Six spin-½ electrons on Haldane's sphere at 2l = 6 with Coulomb repulsion in the n = 1 level, total spin 0

N = 6 spin-½ electrons share the 7 orbitals of one Landau level on a sphere, a finite shell with l = 3. That is one flux quantum above the value 2l = N − 1 of the ferromagnetic ν = 1 state. With n_m the number of pairs of angular momentum 2l − m (spin triplets for odd m, singlets otherwise), and Haldane's pseudopotentials V_m as coefficients,
H = 0.9121 n₀ + 0.6561 n₁ + 0.7959 n₂ + 0.5737 n₃ + 0.5044 n₄ + 0.4716 n₅ + 0.4577 n₆.
These are the rounded values for 1/r (in units of e²/εℓ) in the n = 1 Landau level, with r the chord in magnetic lengths ℓ and radius √2. There is no neutralizing background. Bound the lowest energy E with total spin S = 0.

Bounds are rounded outwards (lower ones down, upper ones up), and the certificate's constant down. Gaps come from the printed numbers.

The 7 numbers n_m ≥ 0 sum to 15, of which S(S + 1)/2 + 3N(N − 2)/8 = 9 are triplets. Spread evenly over the pair states they give 10.135, the mean energy of all 490 states with S = S_z = 0. The best S = 0 vector in 119 occupation states (70 ms) gives E ≤ 9.341. Gaps to the upper bound are given as shares of the 0.794 gained below that mean.

Minimizing ⟨H⟩ over mean n_m, under conditions that every state obeys, bounds E from below. The rank-k density multipole has the square G_k = 6 + 2 Σ R_k(m) n_m ≥ 0, where the 6j symbol in R_k(m) = 7(−1)^m{3 3 6−m; 3 3 k} makes it a polynomial in x = (6 − m)(7 − m)/24 − 1: R₁ = x, R₂ = (24 x² + x − 8)/15. The spin density gives G′_k = 18 + 2 (Σ_triplet − 3 Σ_singlet) R_k n_m ≥ 0.
With G₁ alone, the minimum 8.791 has n₁ = 9, n₄ = 3 and n₆ = 3, where R₁ ≈ 0.250, −0.750, −1.000 and G₁ = 0.
With G₁, …, G₃ alone, the minimum 8.830 has n₁ = 229/28, n₃ = 0.5, n₄ = 6 and n₅ = 9/28, where R₃ ≈ −0.500, 0.500, 0.167, −0.500 and G₁ = G₃ = 0.
With G₁, …, G₄ alone, the minimum 8.982 has n₀ ≈ 0.647, n₁ = 135/19, n₃ = 36/19, n₄ = 79/19 and n₆ ≈ 1.20, where R₄ ≈ 0.045, −0.258, −0.167, −0.500, 1.000 and G₁ = G₃ = G₄ = 0.
Each row gives the bound, and the multipole that its minimum violates most (relative to its constant term), both from unrounded n_m.
conditions | E ≥ | gap | worst multipole | time
G_k, k ≤ 1 | 8.791 | 69% | G₃ = −8.0 | <1 ms
G_k, k ≤ 2 | 8.791 | 69% | G₃ = −8.0 | <1 ms
G_k, k ≤ 3 | 8.830 | 64% | G₄ = −4.3 | <1 ms
G_k, k ≤ 4 | 8.982 | 45% | G′₂ = −5.2 | <1 ms
all G_k, G′_k | 9.038 | 38% | all ≥ 0 | 1 ms
Onsager's choice, subtracting the potential's own multipole expansion, gives 8.718 (gap 78%).

A rounded certificate for the full linear program subtracts
0.1195 G₁ + 0.0412 G₃ + 0.0508 G₄ + 0.0105 G′₂ − 0.0683 (triplets − 9)
from H, leaving the constant −2.07270 and pair energies ≥ 0.74050. So E ≥ 15·0.74050 − 2.07270 ≥ 9.034. The best trial state's excess of 0.307 over that sits, by unrounded values, in G₄ (59%), G′₂ (22%) and G₃ (17%), with the other 2% in smaller terms. The unrounded certificate, which isn't printed, proves the stronger 9.038.

For cubic O, O†O + OO† has no three-body part, so it constrains the n_m too. Its positivity for O = a†a†a† (T1: 13 blocks up to 2×2, 20 ms) gives 9.190 (gap 19%). Adding O = a†a†a (T2: 19 blocks up to 7×7, 60 ms) gives 9.291 (gap 6.3%). In all, 9.291 ≤ E ≤ 9.341, with the lower bound from the run with T2, whose own certificate isn't printed.

The mean n_m at each optimum, and the structure factor from all the unrounded n_m (uncertified):
m | x | spread evenly | linear program | + T1, T2 | best trial
0 | 0.75 | 2.79 | 0.11 | 0.56 | 0.19
1 | 0.25 | 4.71 | 7.46 | 6.17 | 6.44
2 | −0.17 | 1.93 | 0.79 | 1.53 | 2.09
3 | −0.50 | 3.00 | 1.54 | 2.26 | 2.40
4 | −0.75 | 1.07 | 4.21 | 3.44 | 2.63
5 | −0.92 | 1.29 | 0 | 0.57 | 0.15
6 | −1.00 | 0.21 | 0.89 | 0.47 | 1.09
G_k/6 for k = 1, …, 6, linear program: 0, 0.50, 0, 0, 0.93, 1.79.
+ T1, T2: 0.00, 0.50, 0.41, 0.22, 0.99, 1.37.
Best trial: 0.00, 0.33, 0.21, 0.59, 0.65, 1.57.

The same conditions, spin by spin:
S | E ≥ | E ≤
0 | 9.291 | 9.341
1 | 9.213 | 9.289
2 | 9.067 | 9.226
3 | 8.946 | 9.035
So the ground state has S = 3.